Casimir bounds for Ni₈Cu₈ as a 16-site fragment of the honeycomb lattice

Sites 1, 3, 5, 6, 11, 12, 14, 16 are Ni²⁺ (s = 1); sites 2, 4, 7, 8, 9, 10, 13, 15 are Cu²⁺ (s = 1/2). H = Σ J Sᵢ·Sⱼ over 19 bonds (model values, cm⁻¹):
J = 100 on 4–7, 7–8, 7–10, 9–10, 10–13
J = 20 on 1–2, 1–4, 2–5, 3–4, 5–8, 6–9, 8–11, 9–12, 12–15, 13–14, 13–16, 15–16
J = 4 on 3–6, 11–14
Bound E₀, the lowest of its 1,679,616 energies, by splitting H into solvable pieces.

Bounds, including those in the coupled state's steps, are rounded outwards (lower ones down, upper ones up). Gaps, the slack and its shares come from the printed numbers.

If H is a sum of pieces, E₀ is at least the sum of their lowest eigenvalues. S(A) sums the spins on the sites A, so S(A)² = Σ s(s+1) + 2Σ Sᵢ·Sⱼ. Two such spins of sizes a and b, coupled to c (written a ⊗ b → c), have S(A)·S(B) = [c(c+1) − a(a+1) − b(b+1)]/2. Images are under the 4 symmetries generated by (1 5)(3 11)(4 8)(6 14)(9 13)(12 16) and (1 12)(2 15)(3 6)(4 9)(5 16)(7 10)(8 13)(11 14).

Minimizing each bond, E₀ ≥ −12×20×(1/2)×(1 + 1) − 2×4×1×(1 + 1) − 5×100×(1/2)×(1/2 + 1) = −631. That would need S₄·S(1,3,7) = −2×1 − 0.75 = −2.75, below its minimum −1.75.

A star is a site with some of its neighbours. A linear program shares the couplings among stars:
  20 S₄·S(1,3,7) ≥ −20×(1/2)×(5/2 + 1) = −35; likewise S₈·S(5,7,11), S₉·S(6,10,12) and S₁₃·S(10,14,16)
  50 S₇·S(4,8,10) ≥ −50×(1/2)×(3/2 + 1) = −62.5; likewise S₁₀·S(7,9,13)
  20 S₂·S(1,5) ≥ −20×(1/2)×(2 + 1) = −30; likewise S₁₅·S(12,16)
  30 S₇·S(4,8) ≥ −30×(1/2)×(1 + 1) = −30; likewise S₁₀·S(9,13)
  4 S₃·S₆ ≥ −4×1×(1 + 1) = −8; likewise S₁₁·S₁₄
Pairs in several pieces get their full J: 50 + 30 + 20 = 100 on 4–7; 2×50 = 100 on 7–10 (and pairs equivalent by symmetry). So E₀ ≥ −4×35 − 2×62.5 − 2×30 − 2×30 − 2×8 = −401.

Any state's mean energy bounds E₀ from above. A collinear state with 2, 4, 6, 8, 10, 12, 14, 16 down satisfies every bond and gives −5×25 − 12×10 − 2×4 = −253. In a coupled state Sᵢ acts as gᵢS(A) (projection theorem), with g = 1 at first. Joining A to B adds the energy K times the product S(A)·S(B), where K = Σ J gᵢgⱼ over the bonds between them:
  Align S(1,5) to 2: g = 1/2.
  Align S(3,11,13) to 5/2: g = 1/5 for s = 1/2 and 2/5 for s = 1.
  Align S(4,8,10) to 3/2: g = 1/3.
  Align S(12,16) to 2: g = 1/2.
  S(1,5) with S₂, 2 ⊗ 1/2 → 3/2: product (3.75 − 6 − 0.75)/2 = −1.5, K = 2×20×(1/2) = 20, energy −30; g scales by (6 − 1.5)/3.75 = 6/5 and −1/5.
  S(12,16) with S₁₅, 2 ⊗ 1/2 → 3/2: product (3.75 − 6 − 0.75)/2 = −1.5, K = 2×20×(1/2) = 20, energy −30; g scales by (6 − 1.5)/3.75 = 6/5 and −1/5.
  S(1,2,5) with S(3,11,13), 3/2 ⊗ 5/2 → 4: product (20 − 3.75 − 8.75)/2 = 3.75, K = 0, energy 0; g scales by (3.75 + 3.75)/20 = 3/8 and 5/8.
  S(4,8,10) with S₇, 3/2 ⊗ 1/2 → 1: product (2 − 3.75 − 0.75)/2 = −1.25, K = 3×100×(1/3) = 100, energy −125; g scales by (3.75 − 1.25)/2 = 5/4 and −1/4.
  S(1,2,3,5,11,13) with S₁₄, 4 ⊗ 1 → 3: product (12 − 20 − 2)/2 = −5, K = 4×(1/4) + 20×(1/8) = 3.5, energy −17.5; g scales by (20 − 5)/12 = 5/4 and −1/4.
  S(4,7,8,10) with S(12,15,16), 1 ⊗ 3/2 → 5/2: product (8.75 − 2 − 3.75)/2 = 1.5, K = 0, energy 0; g scales by (2 + 1.5)/8.75 = 2/5 and 3/5.
  S(4,7,8,10,12,15,16) with S₆, 5/2 ⊗ 1 → 7/2: product (15.75 − 8.75 − 2)/2 = 2.5, K = 0, energy 0; g scales by (8.75 + 2.5)/15.75 = 5/7 and 2/7.
  S(1,2,3,5,11,13,14) with S(4,6,7,8,10,12,15,16), 3 ⊗ 7/2 → 1/2: product (0.75 − 12 − 15.75)/2 = −13.5, K = 2×20×(5/42)×(9/32) + 2×20×(5/42)×(5/16) + 4×(2/7)×(5/16) + 100×(5/42)×(5/32) + 20×(5/32)×(9/35) = 655/112, energy < −78.95; g scales by (12 − 13.5)/0.75 = −2 and 3.
  S(1…8,10…16) with S₉, 1/2 ⊗ 1/2 → 0: product (0 − 0.75 − 0.75)/2 = −0.75, K = 20×(6/7) + 100×(5/14) + 20×(27/35) = 478/7, energy −717/14.
So E₀ ≤ −2×30 − 125 − 17.5 − 78.95 − 717/14 < −332.66, with S = 0.

method | certified E₀ | relative gap to −363.80
19 bonds | ≥ −631.00 | 73%
+ 34 stars | ≥ −401.00 | 10%
+ mixtures of S(A)², S(B)², S(A)·S(B) on pairs, ≤ 6 connected sites, stars or bicliques (0.3 s) | ≥ −401.00 | 10%
SDP, ⟨O†O⟩ ≥ 0 for O linear in the spins (37 moments, <0.1 s) | ≥ −684.94 | 88%
SDP, O quadratic (1685 moments, 5 s) | ≥ −368.36 | 1.3%
collinear | ≤ −253.00 | 30%
coupled | ≤ −332.66 | 8.6%
matrix-product state (80 multiplets kept, S = 0, 1 s) | ≤ −363.80 | 0

Uncertified ⟨Sᵢ·Sⱼ⟩, averaged over images, in the matrix-product state (coupled state in brackets): −0.744 (−0.750) on 1–2, −0.572 (−0.506) on 1–4, −0.569 (−0.568) on 3–4, −1.487 (−1.228) on 3–6, −0.432 (−0.338) on 4–7, −0.282 (−0.417) on 7–10. The last split's slack, −363.8 + 401 = 37.2, divides among its pieces by how far their means in that state (from unrounded correlations) exceed their minima:
piece | mean | minimum | share with images
20 S₄·S(1,3,7) | −31.46 | −35 | 38%
50 S₇·S(4,8,10) | −57.34 | −62.5 | 28%
30 S₇·S(4,8) | −25.94 | −30 | 22%
4 S₃·S₆ | −5.95 | −8 | 11%
20 S₂·S(1,5) | −29.74 | −30 | 1%